Bounds along a uniform stretch of He₃H₂⁶⁺ (centred square)

Two electrons move in the continuum around fixed nuclei: He(2), H(1), He(3) and H(2) go round a square, at a distance R from He(1) at its centre. In atomic units Ĥ = h₁ + h₂ + 1/r₁₂ + 20.1568…/R, with h = −∇²/2 − 2/r_He(1) − 2/r_He(2) − 1/r_H(1) − 2/r_He(3) − 1/r_H(2), and the last term of Ĥ is the Coulomb energy among the centres. The point group is D2h, with He(1) at (0, 0, 0)R, He(2) at (1.00, 0, 0)R and H(1) at (0, 1.00, 0)R and the others placed by symmetry. Enclose the lowest singlet and triplet at R = 0.8, 1.5 and 2.5, and the two-electron levels between those sizes.

Bounds are rounded outwards (lower ones down, upper ones up), with a²L rounded down and the tangents' coefficients up. Gaps come from the printed numbers.

Certified lower bounds on the lowest few levels of h are:

R | 1ag | 1b₃u | 2ag | 1b₂u | 1b₁u
0.8 | −9.262 | −6.798 | −4.763 | −5.638 | −4.886
1.5 | −6.064 | −5.000 | −4.480 | −4.014 | −3.530
2.5 | −4.421 | −3.814 | −3.760 | −2.857 | −2.584

The electrons' repulsion is positive, so filling those levels gives a lower bound, called bare. Bazley's bound restores part of the repulsion, by the Cauchy–Schwarz inequality 1/r₁₂ ≥ (Q r₁₂ Q)⁻¹ on a set Q of orbital pairs. Correlated Gaussians give the upper bound. If that lies below Bazley's bound ρ on the next level of the same symmetry (or a later one, if several are treated together), their residual, weighted by the inverse kinetic energy, gives a third lower bound (Temple and Lehmann). The lowest singlet has no node and so is totally symmetric, while for other spins the lower bounds are taken over every symmetry and Gaussians are tried in the likeliest. The leading configurations' weights are uncertified. These first tables omit the Coulomb energy among the centres, and give in brackets the gap to the upper bound as a share of the trial function's mean electron repulsion W.

R | lowest singlet found | W | bare | Bazley | ρ | best enclosure
0.8 | ¹Ag (1ag)² 98% | 1.356 | −18.524 | −17.142 (5.3%) | −13.051 | [−17.070191, −17.070080] (0.0082%)
1.5 | ¹Ag (1ag)² 93%, 1ag 2ag 4% | 0.915 | −12.128 | −11.134 (6.0%) | −9.783 | [−11.079600, −11.079233] (0.040%)
2.5 | ¹Ag (1ag)² 52%, 1ag 2ag 45% | 0.577 | −8.842 | −7.977 (9.0%) | −7.621 | [−7.92683, −7.92501] (0.32%)

R | lowest triplet found | W | bare | Bazley | ρ | best enclosure
0.8 | ³B₃u 1ag 1b₃u over 99% | 0.870 | −16.060 | −15.177 (1.7%) | −11.742 | [−15.1625816, −15.1624821] (0.011%)
1.5 | ³B₃u 1ag 1b₃u 98% | 0.565 | −11.064 | −10.482 (1.3%) | −9.032 | [−10.474786, −10.474604] (0.032%)
2.5 | ³B₃u 1ag 1b₃u 98% | 0.388 | −8.235 | −7.840 (5.4%) | −7.347 | [−7.819365, −7.818949] (0.11%)

R | triplet − singlet with Bazley's bounds | with the best
0.8 | [1.893080, 1.9795179] | [1.9074984, 1.9077089]
1.5 | [0.597233, 0.659396] | [0.604447, 0.604996]
2.5 | [0.08501, 0.158051] | [0.105645, 0.107881]

Scaling lengths by R turns R²Ĥ into a kinetic energy plus R times a fixed potential, so for the total energy R²E is concave. At each size a, adding the centres' unrounded energy gives totals L ≤ E ≤ U. Chords of a²L bound R²E from below, and the trial function, of kinetic energy T, gives the tangent a²T + a(U − T)R from above. U is raised by 0.0001, which covers the rounding of T for R ≥ a/2.

a | singlet [L, U] | T | a²L | tangent | halfway to the next size
0.8 | [8.1258, 8.1261] | 5.6276 | 5.2005 | 3.6017 + 1.9988R | E(1.15) ∈ [3.97, 4.44]
1.5 | [2.3583, 2.3588] | 3.4327 | 5.3061 | 7.7236 − 1.6108R | E(2) ∈ [0.76, 1.13]
2.5 | [0.1359, 0.1379] | 3.2581 | 0.8493 | 20.3632 − 7.8005R | —

a | triplet [L, U] | T | a²L | tangent | halfway to the next size
0.8 | [10.0334, 10.0337] | 6.7979 | 6.4213 | 4.3507 + 2.5887R | E(1.15) ∈ [4.94, 5.51]
1.5 | [2.9631, 2.9634] | 4.1354 | 6.6669 | 9.3047 − 1.7580R | E(2) ∈ [1.02, 1.45]
2.5 | [0.2433, 0.2439] | 3.8036 | 1.5206 | 23.7725 − 8.8992R | —